Raising a 2-RDM bound without knowing the answer: the valence electrons of CoH²⁺ at 2.20 Å

CoH²⁺, with its nuclei 2.20 Å apart along z. We keep 8 electrons in 7 delocalized RHF/def2-SVP orbitals, named by their main parts, and freeze the other 18. Filled in the mean field: 1 = dδ(Co), 2 = dyz(Co), 3 = dxz(Co), 4 = σ(Co–H). Empty: 5 = σ*(Co–H) − s(Co), 6 = σ*(Co–H) + s(Co), 7 = dδ′(Co).

H = Σ h_pq E_pq + ½ Σ (pq|rs)(E_pq E_rs − δ_qr E_ps), where E_pq = a_p†a_q + b_p†b_q, and a and b annihilate up and down electrons. Our bounds are for this finite model, defined by these rounded integrals, with h_pq = h_qp, (pq|rs) = (qp|rs) = (rs|pq) and all others zero. Repulsion integrals under 2 were replaced by their mean field. All energies are in millihartree.
h11 = −6998, h22 = −6975, h33 = −6975, h44 = −5606, h55 = −4032, h66 = −3126, h77 = −6851, h45 = −1761, h46 = −238, h56 = 251
(11|11) = 975, (11|22) = 894, (11|33) = 894, (11|44) = 668, (11|55) = 446, (11|66) = 345, (11|77) = 910, (22|22) = 963, (22|33) = 889, (22|44) = 692, (22|55) = 459, (22|66) = 345, (22|77) = 872, (33|33) = 963, (33|44) = 692, (33|55) = 459, (33|66) = 345, (33|77) = 872, (44|44) = 609, (44|55) = 462, (44|66) = 330, (44|77) = 654, (55|55) = 459, (55|66) = 312, (55|77) = 440, (66|66) = 280, (66|77) = 344, (77|77) = 927
(12|12) = 37, (13|13) = 37, (14|14) = 27, (15|15) = 14, (16|16) = 6, (17|17) = 20, (23|23) = 37, (24|24) = 18, (25|25) = 9, (26|26) = 6, (27|27) = 36, (34|34) = 18, (35|35) = 9, (36|36) = 6, (37|37) = 36, (45|45) = 183, (46|46) = 24, (47|47) = 26, (56|56) = 67, (57|57) = 14, (67|67) = 7
(11|45) = 268, (11|46) = 38, (11|56) = −42, (22|14) = 11, (22|15) = 8, (22|45) = 277, (22|46) = 39, (22|47) = 10, (22|56) = −39, (22|57) = 8, (33|14) = −11, (33|15) = −8, (33|45) = 277, (33|46) = 39, (33|47) = −10, (33|56) = −39, (33|57) = −8, (44|45) = 156, (44|46) = 12, (44|56) = 14, (55|45) = 8, (55|46) = −36, (55|56) = 78, (66|45) = 20, (66|46) = −5, (66|56) = 15, (77|45) = 259, (77|46) = 37, (77|56) = −42
(12|24) = −6, (12|25) = −4, (12|34) = −6, (12|35) = −4, (12|37) = −17, (13|24) = −6, (13|25) = −4, (13|27) = 17, (13|34) = 6, (13|35) = 4, (14|15) = 18, (14|23) = 10, (15|16) = −2, (15|23) = 8, (23|47) = −10, (23|57) = −8, (24|25) = 11, (24|26) = 3, (24|27) = −6, (24|37) = 6, (25|26) = −2, (25|27) = −4, (25|37) = 4, (27|34) = 6, (27|35) = 4, (34|35) = 11, (34|36) = 3, (34|37) = 6, (35|36) = −2, (35|37) = 4, (45|46) = 44, (45|56) = −72, (46|56) = −33, (47|57) = 18, (57|67) = −3

We want a good lower bound on the energy E of the lowest singlet, and will compare with a trial state only at the end. The variational 2-RDM (two-electron reduced density matrix) lower bound, or bootstrap, is a semidefinite program. Its unknowns are the one- and two-body moments (expectation values), and it minimizes ⟨H⟩ under conditions that the true state meets. The moments that it finds, the minimizer, need not be those of any state. They can be taken real, and averaged over spin rotations and the changes of orbitals' signs that leave H unchanged. We start with the sum rules ⟨N⟩ = 8, ⟨E_pq N⟩ = 8⟨E_pq⟩ and ⟨S²⟩ = 0, and with ⟨O†O⟩ ≥ 0 for every O that removes two electrons (the P condition), adds two (Q) or moves one (G). At each step we try further conditions, going on to larger ones, up to a limit, if none gains much. We shortlist them by their results, and from that list keep the cheapest that gains at least three quarters as much as the best.

For orbital 1, say, α1 = a1†a1, β1 = b1†b1, α1′ = 1 − α1, n1 = E11, m1 = 2 − n1, q1 = n1 − 1, S1 is its spin, and z1 and s1 project on zero and single occupation. Numbers are computed in floating point unless they are called proved. Proved bounds are rounded outwards. Unproved energies and gains can be off by 1 in their last digit, as we round them so that they add up. Working uses the printed numbers, an expectation value given without working uses the unrounded moments, and a 0 may be a small number rounded.

Step 1. P, Q and G give −31192.665. We show a few of the moments, rounded, in units of 10⁻⁴.
moment | meaning | minimizer
n5 | electrons in orbital 5 | 6589
m1 | holes in dδ(Co) | 3853
m2 | holes in dyz(Co) | 2847
m1q7 | holes in dδ(Co) times excess electrons in dδ′(Co) | 3853
q4n5 | excess electrons in σ(Co–H) times electrons in orbital 5 | −3548
m1n5 | holes in dδ(Co) times electrons in orbital 5 | 2637
S4·S7 | spin correlation of σ(Co–H) and dδ′(Co) | −1916
S5·S7 | spin correlation of orbital 5 and dδ′(Co) | −1856
S2·S3 | spin correlation of dyz(Co) and dxz(Co) | −817
E54² | a pair from σ(Co–H) to orbital 5 | −4581
E71² | a pair from dδ(Co) to dδ′(Co) | 2218
E41E51 | electrons from dδ(Co) to σ(Co–H) and from dδ(Co) to orbital 5 | −1718

Erdahl's T1 condition is ⟨O†O + OO†⟩ ≥ 0 for any sum O of products of three annihilators. The three-body terms cancel. T2 is like T1, but for products of a creator followed by two annihilators. The negative eigenvalues of the whole T1 matrix, over spin orbitals, add up to −6630 in those units, with most weight on products of the orbitals 245 (17%), 345 (17%), 177 (10%) and 244 (8%). Those of T2 add up to −53797, led by 7†45 (10%), 4†57 (4%), 4†17 (4%) and 1†45 (3%).

To find the numbered tests, we scan thousands of simple inequalities at the minimizer, and pick a few that it breaks, favouring short ones with a large estimated gain.

(1) This tests the amplitude for moving two electrons from dδ′(Co) to σ(Co–H) and orbital 5 with the T2 operators u = b5†a5a7, v = b7†a4a5 and w = b4†a5a7, writing (u,v) for ⟨u†v + vu†⟩.
(u,u) = ⟨α5β5′α7 + α5′β5α7′⟩ = ⟨β5 − α5β5 + α5α7 − β5α7⟩ = 3294 − 1928 + 1023 − 2260 = 129
(v,v) = ⟨α4α5β7′ + α4′α5′β7⟩ = ⟨β7 + α4α5 − α4β7 − α5β7⟩ = 5560 + 631 − 4432 − 2260 = −501, which is already impossible
(w,w) = ⟨β4′α5α7 + β4α5′α7′⟩ = ⟨β4 − β4α5 − β4α7 + α5α7⟩ = 5843 − 889 − 4432 + 1023 = 1545
(u,v) = ⟨a4†b5†b7a7⟩ = −819
(u,w) = ⟨b5†b4 − b5†b4α5 − b5†b4α7⟩ = −721 − 952 − (−734) = −939
(v,w) = ⟨a7†b7†b4a4⟩ = −766
For O = 2u + 2v + w, (O,O) = 4(129) + 4(−501) + 1545 + 8(−819) + 4(−939) + 4(−766) = −13315, which is impossible.

(2) X = α1′ + β4 + β5 − α7 takes integer values, so X(X − 1) ≥ 0.
⟨½X(X − 1)⟩ = ⟨α7 + α1′β4 + α1′β5 − α1′α7 + β4β5 − β4α7 − β5α7⟩ = 5560 + 879 + 548 − 1926 + 631 − 4432 − 2260 = −1000, which is impossible.

Braces limit O to some orbitals. Three sets in braces give the orbitals for each of O's three factors. Doublet or quartet limits O to that spin.
A condition's cost is its number of Lagrange multipliers: one for an equation or inequality, and r(r + 1)/2 for each spin block with r rows, which makes 3724 for P, Q and G. Its least eigenvalue is that of its matrix at the current minimizer, in the moments' units, with a row for each distinct product of operators. Its gain is the rise in the bound when we add it and solve again.
To search for good orbitals for a type of condition, we estimate the gains of many choices, solve with up to three of the most promising, and list the best. Other candidates may just take the orbitals of a numbered test. In all we solve with 14 conditions, and list 7.
condition | cost | least eigenvalue | gain
(2) alone | 1 | – | 2.950
T1 on {4,5,6} | 37 | −216 | 0.570
T2 on {4,7} | 39 | −189 | 0.029
quartet T2 on {4,5,7} | 45 | −2007 | 6.748
T2 on {4,5,7}†{5}{4,7} | 99 | −1514 | 5.221
T1 on {2,3,4}{4,5,7}{4,5,7} | 328 | −876 | 3.972
doublet T1 on {1,2,3}{4,5,7}{4,5,7} | 378 | −876 | 3.585
We keep quartet T2 on {4,5,7}, and the bound rises to −31185.917.

Step 2. The unit is now 10⁻³. From here on we mostly pick moments that have changed a lot, or that a test below depends on.
moment | meaning | last minimizer | minimizer
m1 | holes in dδ(Co) | 385 | 644
q7 | excess electrons in dδ′(Co) | 112 | 443
z1 | dδ(Co) empty | 102 | 72
m1q7 | holes in dδ(Co) times excess electrons in dδ′(Co) | 385 | 644
S1·S5 | spin correlation of dδ(Co) and orbital 5 | −33 | −207

The negative eigenvalues of T1 add up to −481, led by 245 (19%), 345 (19%), 244 (10%) and 344 (10%). Those of T2 add up to −3758, led by 1†45 (9%), 4†15 (4%), 5†15 (4%) and 4†14 (2%).

(3) X = α7 + β7 − α1′ − β1′ − α2′ takes integer values, so X(X − 1) ≥ 0.
⟨½X(X − 1)⟩ = ⟨α1′ + β1′ + α2′ + α1′β1′ + α1′α2′ + β1′α2′ − α1′α7 − β1′α7 − α1′β7 − β1′β7 − α2′α7 − α2′β7 + α7β7⟩ = 322 + 322 + 127 + 72 + 16 + 25 − 322 − 322 − 322 − 322 − 116 − 91 + 556 = −55, which is impossible.

(4) An orbital that is empty or doubly occupied acts as a spin ½ (Anderson's pseudospin), which adding a pair flips. W = ¼[(n1 − 1)(n4 − 1) − (E14² + E41²)] is a product of the pseudospins of dδ(Co) and σ(Co–H). It is ¼ or −¾ if neither is singly occupied, and otherwise 0. So W ≤ ¼(1 − s1).
⟨¼(1 − s1) − W⟩ = ⟨¼ − ¼ m1 − ¼ q4 + ½ z1 + ¼ m1q4 + ½ E41²⟩ = 250 − ¼(644) − ¼(76) + ½(72) + ¼(−178) + ½(−158) = −17.5, which is impossible.

We can ask that a few orbitals have a positive reduced density matrix, with only the electron numbers and spins that the other orbitals can complete. Its higher moments are new unknowns, shared with any other condition on those orbitals. A density matrix has a row for each allowed state. Higher moments are chosen to make the least eigenvalue as large as possible, even where kept conditions share them.
We solve with 24 conditions, and list 12.
condition | cost | least eigenvalue | gain
(4) alone | 1 | – | 0.050
density matrix of {1,4} | 15 | −14 | 0.228
T2 on {4,5,7}†{5}{4,7} | 99 | 14 | 0.000
(3) for every choice of orbitals | 105 | – | 0.806
T1 on {2,3,4,5} | 220 | −9.1 | 0.090
T1 on {1,2,4,5} | 220 | −64 | 0.644
quartet T2 on {1,4,5,6} | 300 | −147 | 1.997
doublet T1 on {2,3}{1,3,4,5}{1,3,4,5} | 406 | −67 | 1.013
T2 on {1,4,5} | 423 | −143 | 2.076
T1 on {1,2,3,4,5} | 875 | −67 | 1.061
quartet T2 on {1,4,5}†{1,3,4,5,7}{2,3,4,5,7} | 1035 | −143 | 1.950
density matrices of {1,3,4,5} and {1,4,5,7} | 1804 | −3.7 | 7.564
The last addition has cut the gain of T2 on {4,5,7}†{5}{4,7} from 5.221 to 0.000. We keep the density matrices of {1,3,4,5} and {1,4,5,7}, and the bound rises to −31178.353.

Step 3.
moment | meaning | last minimizer | minimizer
m1 | holes in dδ(Co) | 644 | 278
q7 | excess electrons in dδ′(Co) | 443 | 130
S1·S5 | spin correlation of dδ(Co) and orbital 5 | −207 | −40
E54 | an electron from σ(Co–H) to orbital 5 | −203 | −47
E54² | a pair from σ(Co–H) to orbital 5 | −394 | −466

The negative eigenvalues of T1 add up to −13, led by 455 (28%), 445 (19%), 346 (7%) and 246 (7%). Those of T2 add up to −2766, led by 2†17 (4%), 3†17 (4%), 3†27 (3%) and 2†37 (3%).

A triangle inequality says that the probabilities of an occupation pattern on three spin orbitals and of its opposite have a nonnegative sum.
We solve with 18 conditions, and list 10.
condition | cost | least eigenvalue | gain
quartet T2 on {3,4,5,7} | 300 | −7.8 | 0.006
T1 on {5,6}{2,3,4,5}{2,3,4,6} | 573 | −3.0 | 0.156
all triangle inequalities | 728 | 3.7 | 0.000
density matrix of {2,4,5,7} | 902 | −1.1 | 1.253
doublet T1 on {2,3,4,5,6,7} | 2485 | −3.3 | 0.173
T1 on {1,2,3,4,5,6} | 2695 | −3.1 | 0.165
T1 on {2,3,4,5,6,7} | 2695 | −3.3 | 0.175
T2 on {2,3,4,5,7}†{3,4,7}{2,3,5,7} | 6085 | −73 | 1.196
all of T1 | 6958 | −3.3 | 0.219
T2 on {1,2,3,4,5,7}†{2,3,4,5,7}{2,3,4,5,7} | 13155 | −90 | 2.878
We keep T2 on {1,2,3,4,5,7}†{2,3,4,5,7}{2,3,4,5,7}, and the bound rises to −31175.475.

Step 4. The unit is now 10⁻⁴.
moment | meaning | last minimizer | minimizer
m3 | holes in dxz(Co) | 4526 | 2968
q4 | excess electrons in σ(Co–H) | 3364 | 1898
q7 | excess electrons in dδ′(Co) | 1295 | 146
E54 | an electron from σ(Co–H) to orbital 5 | −470 | −1358
E65 | an electron from orbital 5 to orbital 6 | 772 | 808

The negative eigenvalues of T1 add up to −211, led by 455 (29%), 445 (26%), 246 (7%) and 346 (6%). Those of T2 add up to −6207, led by 3†17 (5%), 2†17 (4%), 7†45 (4%) and 3†27 (3%).

condition | cost | least eigenvalue | gain
density matrices of {1,2,3}, {1,2,4}, {1,2,5} and {4,5,6} | 420 | −4.8 | 0.551
all triangle inequalities | 728 | 46 | 0.000
density matrix of {2,4,5,7} | 902 | −2.7 | 0.496
all of T1 | 6958 | −61 | 0.335
T2 on {1,2,3,4,5} | 9150 | −175 | 0.293
quartet T2 | 10878 | −143 | 0.333
The last addition has raised the gain of all of T1 from 0.219 to 0.335. We keep the density matrices of {1,2,3}, {1,2,4}, {1,2,5} and {4,5,6}, and the bound rises to −31174.924.

We stop here, as the conditions' gains have become small next to their total so far.

How much is still missing? The bound has risen by 17.741, while the sum of T2's negative eigenvalues, in units of 10⁻³, has gone from −5380 to −737. But that sum can't see what T2 itself misses, so a small one doesn't mean a small gap. To know, we need an upper bound.
A configuration lists the number of electrons in each orbital. The upper bound comes from a trial state, here the lowest singlet eigenvector, at −31167.512. Its main configurations, with their weights rounded down, are 2220101 44.8%, 2221001 44.2%, 0222101 2.3%, 1112102 1.7%, 2220011 1.5%, 2202101 0.95%. So the gap was 25.153 and is now 7.412, with 71% of it closed.

T2′ extends T2 by letting each of its two squares add its own single annihilators, on any of the same orbitals, to O.
These four additions cost 15424. Leaving out each addition in turn would lose 0.000, 7.831, 2.956 and 0.551. So quartet T2 on {4,5,7} could now be dropped. For comparison, P, Q and G would leave 18.249 with all of T1 at a cost of 6958, or 6.161 with all of T2′ at a cost of 74781.

For the conditions that we kept, the Lagrange multipliers write H as a constant plus terms with nonnegative expectation values (a sum-of-squares certificate, too long to print). Rounding them and the trial state, checking in exact arithmetic and rounding the result outwards proves −31174.924 ≤ E ≤ −31167.511.
Evaluating the certificate in the trial state shows where the remaining gap is, rounded so as to add up: 0.083 in P, 2.116 in Q, 0.465 in G, 1.083 in the density matrices of {1,3,4,5} and {1,4,5,7}, 3.613 in T2 on {1,2,3,4,5,7}†{2,3,4,5,7}{2,3,4,5,7} and 0.052 in the density matrices of {1,2,3}, {1,2,4}, {1,2,5} and {4,5,6}. The other condition has under 0.001.